Choosing N-representability conditions beyond P, Q and G: 10 electrons in 7 orbitals of methanesulfenic acid with its C–S bond stretched to 2.55 Å

Methanesulfenic acid (CH₄OS, SMILES CSO), with its C–S bond stretched from 1.82 to 2.55 Å. Bond lengths in Å: C–H4 1.08. We keep 10 electrons in 7 localized RHF/def2-SVP orbitals, and freeze the other 24. Filled in the mean field: 1 = s(S), 2 = σ(C–H4), 3 = p(O), 4 = p(S), 5 = σ(C–S). Empty: 6 = σ*(C–S), 7 = σ*(C–H4).

H = Σ h_pq E_pq + ½ Σ (pq|rs)(E_pq E_rs − δ_qr E_ps), where E_pq = a_p†a_q + b_p†b_q, and a and b annihilate up and down electrons. Our bounds are for this finite model, defined by these rounded integrals, with h_pq = h_qp, (pq|rs) = (qp|rs) = (rs|pq) and all others zero. Repulsion integrals under 8 were replaced by their mean field. All energies are in millihartree.
h11 = −3707, h22 = −3059, h33 = −3150, h44 = −3292, h55 = −3274, h66 = −2997, h77 = −2147, h12 = −3, h13 = 22, h15 = −178, h16 = 99, h23 = −1, h24 = 10, h25 = −73, h26 = −100, h27 = −166, h34 = −10, h35 = −102, h36 = 5, h45 = 1, h56 = 246, h57 = −35, h67 = −68
(11|11) = 560, (11|22) = 172, (11|33) = 262, (11|44) = 476, (11|55) = 353, (11|66) = 326, (11|77) = 171, (22|22) = 706, (22|33) = 164, (22|44) = 181, (22|55) = 314, (22|66) = 375, (22|77) = 636, (33|33) = 738, (33|44) = 278, (33|55) = 240, (33|66) = 242, (33|77) = 160, (44|44) = 482, (44|55) = 343, (44|66) = 312, (44|77) = 178, (55|55) = 427, (55|66) = 406, (55|77) = 308, (66|66) = 439, (66|77) = 370, (77|77) = 629
(14|14) = 101, (15|15) = 44, (16|16) = 41, (25|25) = 14, (26|26) = 24, (27|27) = 151, (36|36) = 20, (45|45) = 18, (46|46) = 13, (56|56) = 134, (57|57) = 11, (67|67) = 20
(11|15) = −15, (11|16) = 18, (11|26) = 11, (11|27) = 15, (11|35) = 14, (11|56) = −121, (11|67) = 8, (22|15) = 15, (22|16) = −26, (22|35) = −20, (22|36) = −31, (22|56) = 128, (22|57) = 24, (33|26) = 8, (33|35) = 14, (33|36) = 85, (33|56) = −48, (44|15) = 11, (44|25) = 8, (44|26) = 11, (44|27) = 15, (44|35) = 15, (44|56) = −102, (44|67) = 8, (55|15) = 41, (55|16) = −38, (55|25) = 19, (55|26) = 19, (55|27) = 53, (55|36) = −24, (66|15) = 23, (66|16) = −28, (66|25) = 14, (66|26) = 14, (66|27) = 82, (66|35) = −10, (66|36) = −28, (66|56) = 52, (77|15) = 15, (77|16) = −25, (77|27) = −11, (77|35) = −20, (77|36) = −30, (77|56) = 126, (77|57) = 20
(14|45) = 12, (14|46) = −10, (15|16) = −42, (25|26) = 17, (25|27) = 12, (25|67) = 12, (26|57) = 11, (26|67) = 18, (27|36) = −10, (27|56) = 42, (27|57) = −9, (35|56) = −20, (36|56) = −15, (45|46) = −15, (57|67) = 13

How cheaply can we bound the energy E of the lowest singlet to within 0.15? The variational 2-RDM (two-electron reduced density matrix) lower bound, or bootstrap, is a semidefinite program. Its unknowns are the one- and two-body moments (expectation values), and it minimizes ⟨H⟩ under conditions that the true state meets. The moments that it finds, the minimizer, need not be those of any state. They can be taken real, and averaged over spin rotations. We start with the sum rules ⟨N⟩ = 10, ⟨E_pq N⟩ = 10⟨E_pq⟩ and ⟨S²⟩ = 0, and with ⟨O†O⟩ ≥ 0 for every O that removes two electrons (the P condition), adds two (Q) or moves one (G). At each step we try further conditions, going on to larger ones, up to a limit, if none gains much. We shortlist them by their results, and from that list keep the cheapest that meets the target, or else the cheapest that gains at least nine tenths as much as the best.

For orbital 1, say, α1 = a1†a1, β1 = b1†b1, α1′ = 1 − α1, n1 = E11, m1 = 2 − n1, S1 is its spin, and z1 and s1 project on zero and single occupation. A configuration lists the number of electrons in each orbital. The upper bound comes from a trial state, here the lowest singlet eigenvector, at −19328.176. Its main configurations, with their weights rounded down, are 2222200 91.4%, 2222020 6.1%, 2022202 0.69%, 2212120 0.53%, 2222110 0.28%, 1222120 0.24%. Numbers are computed in floating point unless they are called proved. Proved bounds are rounded outwards. Unproved energies and gains can be off by 1 in their last digit, as we round them so that they add up. Working uses the printed numbers, an expectation value given without working uses the unrounded moments, and a 0 may be a small number rounded.

Step 1. P, Q and G give −19329.782, which leaves a gap of 1.606. We show a few of the moments, rounded, in units of 10⁻⁴. We mostly pick ones that differ a lot from the trial state's, or that a test below depends on.
moment | meaning | trial state | minimizer
z2 | σ(C–H4) empty | 78 | 91
m2n6 | holes in σ(C–H4) times electrons in σ*(C–S) | 61 | 136
m2n7 | holes in σ(C–H4) times electrons in σ*(C–H4) | 329 | 374
m5n7 | holes in σ(C–S) times electrons in σ*(C–H4) | 51 | 115
n6n7 | electrons in σ*(C–S) times electrons in σ*(C–H4) | 52 | 133
S2·S6 | spin correlation of σ(C–H4) and σ*(C–S) | 5 | 8
E62E75 | electrons from σ(C–H4) to σ*(C–S) and from σ(C–S) to σ*(C–H4) | −148 | −367
Against the trial state, the minimizer changes the terms of H that move no electrons by +1.99. Among the others, it saves most on moving two electrons from σ(C–H4) and σ(C–S) to σ*(C–S) and σ*(C–H4) (−1.22), then a pair from σ(C–H4) to σ*(C–H4) (−1.17), then a pair from σ(C–H4) to σ*(C–S) (−0.67).

Erdahl's T1 condition is ⟨O†O + OO†⟩ ≥ 0 for any sum O of products of three annihilators. The three-body terms cancel. T2 is like T1, but for products of a creator followed by two annihilators. The negative eigenvalues of the whole T1 matrix, over spin orbitals, add up to −318 in those units, with most weight on products of the orbitals 267 (17%), 257 (16%), 567 (13%) and 256 (12%). Those of T2 add up to −2047, led by 6†27 (7%), 5†27 (6%), 2†56 (5%) and 6†56 (5%).

To find the numbered tests, we scan thousands of simple inequalities at the minimizer, and pick a few that it breaks, favouring short ones with a large estimated gain.

(1) This tests the amplitude for moving two electrons from σ(C–H4) and σ*(C–S) to σ(C–S) and σ*(C–H4) with the T1 operators u = a2b5a7, v = a5b5a6 and w = a2b2a6, writing (u,v) for ⟨u†v + vu†⟩.
(u,u) = ⟨α2β5α7 + α2′β5′α7′⟩ = ⟨½ n7 + ¼ m2m5 − ¼ m2n7 − ¼ m5n7 − ⅓ S2·S5 + ⅓ S2·S7 − ⅓ S5·S7⟩ = ½(195) + ¼(115) − ¼(374) − ¼(115) − ⅓(−9) + ⅓(−10) − ⅓(7) ≈ 1.3
(v,v) = ⟨α5β5α6 + α5′β5′α6′⟩ = ⟨½ n6 + z5 − ½ m5n6⟩ = ½(1519) + 639 − ½(2757) = 20
(w,w) = ⟨α2β2α6 + α2′β2′α6′⟩ = ⟨½ n6 + z2 − ½ m2n6⟩ = ½(1519) + 91 − ½(136) = 782.5
(u,v) = ⟨a2†a7†a6a5⟩ = ⟨⅙ E25E76 − ⅙ E75E26⟩ = ⅙(−9) − ⅙(−10) ≈ 0.2
(u,w) = ⟨a7†b5†b2a6⟩ = ⟨⅓ E52E76 + ⅙ E72E56⟩ = ⅓(−408) + ⅙(278) ≈ −90
(v,w) = ⟨a5†b5†b2a2⟩ = ⟨½ E52²⟩ = ½(117) = 58.5
For O = 8u − 2v + w, (O,O) = 64(1.3) + 4(20) + 782.5 − 32(0.2) + 16(−90) − 4(58.5) ≈ −735, which is impossible. The trial state gives 343. Mixing in 735/1078 ≈ 68% of the trial state would repair it, so alone it can close at most that much of the gap.

(2) The spin of σ*(C–S) can couple to σ(C–H4) only while that holds one electron, and S2·S6 is −¾ in a singlet and ¼ in a triplet. So S2·S6 ≤ ¼ s2.
⟨¼ s2 − S2·S6⟩ = ¼(15) − 8 = −4.25, which is impossible. The trial state gives 1.8. So alone it can close at most 4.25/6.05 ≈ 70% of the gap.

T2′ extends T2 by letting each of its two squares add its own single annihilators, on any of the same orbitals, to O. Braces limit O to some orbitals. Three sets in braces give the orbitals for each of O's three factors. We can ask that a few orbitals have a positive reduced density matrix, with only the electron numbers and spins that the other orbitals can complete. Its higher moments are new unknowns, shared with any other condition on those orbitals. The Brillouin conditions are ⟨[H, E_pq]⟩ = 0, which holds in any eigenstate.
A condition's cost is its number of Lagrange multipliers: one for an equation or inequality, and r(r + 1)/2 for each spin block with r rows, which makes 3724 for P, Q and G. Its least eigenvalue is that of its matrix at the current minimizer, in the moments' units, with a row for each distinct product of operators. Its gain is the rise in the bound when we add it and solve again. A density matrix has a row for each allowed state. Higher moments are chosen to make the least eigenvalue as large as possible, even where kept conditions share them.
To search for good orbitals for a type of condition, we estimate the gains of many choices, solve with up to three of the most promising, and list the best. Other candidates may just take the orbitals of a numbered test. In all we solve with 13 conditions, and list 8.
condition | cost | least eigenvalue | gain
(2) alone | 1 | – | 0.051
(1) alone | 1 | – | 0.317
density matrix of {2,6} | 15 | −2.2 | 0.053
Brillouin conditions | 21 | – | 0.000
T1 on {2,6}{2,5,7}{5,6,7} | 181 | −24 | 1.093
T2′ on {5,6,7}†{2,7}{2,7} | 216 | −24 | 0.548
T1 on {2,5,6,7} | 220 | −25 | 1.200
T2 on {2,5,6,7}†{7}{2,5,7} | 246 | −20 | 0.857
Nothing comes from the Brillouin conditions, since P, Q and G are the same in any orbitals, so that no rotation of the minimizer can lower its energy. We keep T1 on {2,6}{2,5,7}{5,6,7}, and the gap falls to 0.513.

Step 2. The unit is now 10⁻⁵.
moment | meaning | trial state | minimizer
z2 | σ(C–H4) empty | 777 | 791
m2n6 | holes in σ(C–H4) times electrons in σ*(C–S) | 608 | 855
n6n7 | electrons in σ*(C–S) times electrons in σ*(C–H4) | 521 | 818
S2·S4 | spin correlation of σ(C–H4) and p(S) | 0 | 14
E72E65 | electrons from σ(C–H4) to σ*(C–H4) and from σ(C–S) to σ*(C–S) | −6783 | −7461

The negative eigenvalues of T1 add up to −683, led by 267 (15%), 256 (12%), 257 (11%) and 566 (11%). Those of T2 add up to −6190, led by 6†56 (5%), 6†27 (5%), 5†27 (5%) and 5†56 (4%).

(3) The spin of σ(C–H4) can't pair fully with σ(C–S) and σ*(C–H4) at once. They have spin j ≤ 1, and its product with a spin ½ is at least −(j + 1)/2. So S2·(S5 + S7) ≥ −s2.
⟨s2 + S2·S5 + S2·S7⟩ = 268 + (−161) + (−115) = −8, which is impossible. The trial state gives 23.6. So alone it can close at most 8/31.6 ≈ 25% of the gap.

(4) The spin of σ(C–H4) can couple to p(S) only while that holds one electron. So S2·S4 ≤ ¼ s4.
⟨¼ s4 − S2·S4⟩ = ¼(35) − 14 = −5.25, which is impossible. The trial state gives 1.

Doublet or quartet limits O to that spin.
We solve with 14 conditions, and list 7.
condition | cost | least eigenvalue | gain
(3) alone | 1 | – | 0.003
(4) for every choice of orbitals | 42 | – | 0.002
quartet T1 on {1,2,3,4,5} | 55 | 91689 | 0.000
(3) for every choice of orbitals | 105 | – | 0.003
density matrices of {2,5,7} and {2,6,7} | 182 | −5.9 | 0.155
T1 on {2,5,6,7} | 220 | −44 | 0.107
T2′ on {2,5,6}†{2}{6,7} | 231 | −12 | 0.018
We keep the density matrices of {2,5,7} and {2,6,7}, and the gap falls to 0.358.

Step 3. The unit is now 10⁻⁴.
moment | meaning | trial state | minimizer
m1n7 | holes in s(S) times electrons in σ*(C–H4) | 1 | 10
m2n6 | holes in σ(C–H4) times electrons in σ*(C–S) | 61 | 77
n6n7 | electrons in σ*(C–S) times electrons in σ*(C–H4) | 52 | 68
E65² | a pair from σ(C–S) to σ*(C–S) | −4795 | −4806
E72E65 | electrons from σ(C–H4) to σ*(C–H4) and from σ(C–S) to σ*(C–S) | −678 | −735

The negative eigenvalues of T1 add up to −37, led by 267 (21%), 567 (16%), 257 (13%) and 256 (12%). Those of T2 add up to −390, led by 6†56 (6%), 5†56 (5%), 6†26 (5%) and 6†67 (4%).

We solve with 14 conditions, and list 6.
condition | cost | least eigenvalue | gain
T2 on {6,7}†{2,5}{6,7} | 172 | −0.57 | 0.008
T1 on {2,5,6,7} | 220 | −2.9 | 0.058
T1 on {2,7}{6,7}{2,3,5,7} | 238 | −2.3 | 0.037
quartet T2 on {1,2,3,5,7}†{2,6,7}{5,6,7} | 465 | −2.0 | 0.058
T1 on {2,7}{2,3,5,6}{3,5,6,7} | 573 | −3.7 | 0.093
T2′ on {2,5,7}†{2,7}{5,6} | 606 | −2.5 | 0.024
We keep T1 on {2,7}{2,3,5,6}{3,5,6,7}, and the gap falls to 0.265.

Step 4.
moment | meaning | trial state | minimizer
m1m2 | holes in s(S) times holes in σ(C–H4) | 1 | 13
m1n7 | holes in s(S) times electrons in σ*(C–H4) | 1 | 14
n6n7 | electrons in σ*(C–S) times electrons in σ*(C–H4) | 52 | 62
E65² | a pair from σ(C–S) to σ*(C–S) | −4795 | −4805
E72E65 | electrons from σ(C–H4) to σ*(C–H4) and from σ(C–S) to σ*(C–S) | −678 | −732
Against the trial state, the minimizer changes the terms of H that move no electrons by +0.630. Among the others, it saves most on moving two electrons from σ(C–H4) and σ(C–S) to σ*(C–S) and σ*(C–H4) (−0.420), then a pair from σ(C–S) to σ*(C–S) (−0.131).

The negative eigenvalues of T1 add up to −21, led by 177 (18%), 256 (18%), 567 (11%) and 267 (8%). Those of T2 add up to −327, led by 2†17 (8%), 6†56 (5%), 5†56 (5%) and 6†67 (4%).

We solve with 21 conditions, and list 10.
condition | cost | least eigenvalue | gain
Brillouin conditions | 21 | – | 0.001
quartet T1 on {1,2,3,4,5} | 55 | 9167 | 0.000
T1 on {1,2,5,7} | 220 | −1.4 | 0.002
quartet T2 on {1,2,3,5,7}†{2,6,7}{5,6,7} | 465 | −0.88 | 0.026
density matrix of {2,5,6,7} | 507 | −0.39 | 0.194
T2′ on {1,2,6}†{5,6}{6,7} | 541 | −0.81 | 0.009
T2 on {1,2,3,5,6}†{7}{2,5,6} | 585 | −1.4 | 0.038
T1 on {1,2,5,6,7} | 875 | −2.3 | 0.011
T2′ on {1,2,3,4,5,6}†{6}{2,6,7} | 1068 | −1.9 | 0.072
T1 on {2,7}{1,2,3,5,6}{1,3,5,6,7} | 1411 | −2.5 | 0.047
We keep the density matrix of {2,5,6,7}, and the gap falls to 0.071.

These four additions cost 1443, and meet the target. Leaving out each addition in turn would lose 0.000, 0.000, 0.004 and 0.194. So T1 on {2,7}{2,3,5,6}{3,5,6,7}, the costliest that the target can spare, could now be dropped, which would save 573 and leave a gap of 0.075. For comparison, P, Q and G would leave 0.189 with all of T1 at a cost of 6958, or 0.008 with all of T2′ at a cost of 74781.

For the conditions that we kept, the Lagrange multipliers write H as a constant plus terms with nonnegative expectation values (a sum-of-squares certificate, too long to print). Rounding them and the trial state, checking in exact arithmetic and rounding the result outwards proves −19328.248 ≤ E ≤ −19328.176.
Evaluating the certificate in the trial state shows where the remaining gap is, rounded so as to add up: 0.001 in P, 0.008 in Q, 0.054 in G, 0.001 in the density matrices of {2,5,7} and {2,6,7}, 0.002 in T1 on {2,7}{2,3,5,6}{3,5,6,7} and 0.005 in the density matrix of {2,5,6,7}. The other condition has under 0.001.